7 repelling beads joined by 11 springs

Classical beads a to g move in three dimensions. Each of the springs ab, bc, be, bf, cd, ce, cf, de, df, dg, ef has the energy r²/2, and each of the 21 pairs of beads adds 1/r, r being their distance. Springs can cross. Enclose the lowest energy E₀.

Bounds are rounded outwards (lower ones down, upper ones up), the best c down, and energies in other dimensions up. Gaps come from the printed bounds.

For any w > 0, 1/r ≥ m(w) − wr²/2 with m = (3/2)w^(1/3), and equality at w = 1/r³. Giving each pair a weight w leaves Σ m(w) plus a quadratic form in the positions, with the matrix Ω = L − L(w), where L is the springs' graph Laplacian and L(w) that of the weights. So Ω ⪰ 0 proves E₀ ≥ Σ m(w).

Equal weights. The degrees are 1, 4, 4, 4, 4, 4, 1, and det(λ − L) = λ(λ − 5)²(λ² − 5λ + 3)(λ² − 7λ + 7). Its lowest nonzero root, 0.6972, must cover the eigenvalue 7w of L(w), so w = 0.0996 and E₀ ≥ 14.60.

Paths. There are 11, 7, 2, 1 pairs at graph distances D = 1, 2, 3, 4. Try w = c/D³. By Cauchy–Schwarz a pair's r² is at most D times the sum of r² along a shortest path, so it loads each spring there by c/D², shared equally among such paths. The loads, divided by c, are
ab dg: 1 + 3/4 + 1/9 + 1/16 = 1.9236
bc be bf cd de df: 1 + (4/3)/4 + (2/3)/9 + (1/3)/16 = 1.4282
ce cf ef: 1
Loads up to 1 keep Ω ⪰ 0, so c ≈ 0.5199. The unrounded c gives m ≈ 1.2061, 0.6031, 0.4020, 0.3015 and E₀ ≥ 18.59. Testing Ω directly allows c = 0.6073, for 19.58.

Free weights. E is convex in the Gram matrix of the beads, so its minimum in 6 dimensions is easy to find, and its unrounded distances give the best w, here rounded down.
pairs | D | r | w | m
ab dg | 1 | 1.279 | 0.477 | 1.1720
bc be bf cd de df | 1 | 1.145 | 0.665 | 1.3093
ce cf ef | 1 | 0.949 | 1.17 | 1.5806
ac ae af cg eg fg | 2 | 2.350 | 0.077 | 0.6381
bd | 2 | 2.011 | 0.122 | 0.7440
ad bg | 3 | 3.291 | 0.028 | 0.4555
ag | 4 | 4.570 | 0.0104 | 0.3274
Ω has the diagonal 0.254, 1.378, 0.176, 1.378, 0.176, 0.176, 0.254, and exact elimination finds only the positive pivots 0.254, 0.299, 0.05, 0.112, 0.004, 0.002. So E₀ ≥ 20.752. Weights of 14 digits (<0.01 s) give 20.763143, and with the best of 150 descents in 3D,
20.763143 ≤ E₀ ≤ 20.763144.

Relative to the upper bound, the gap is 30% with equal weights, 10% with paths, 5.7% with the best c and under 0.0001% with free weights. The relaxed optimum spans 3 dimensions (numerically), with Σx² = 12.5, 0.450, 0.450 along its principal axes. The best energies found in 1D (23.0812) and in 2D (21.3510) obey the same bound.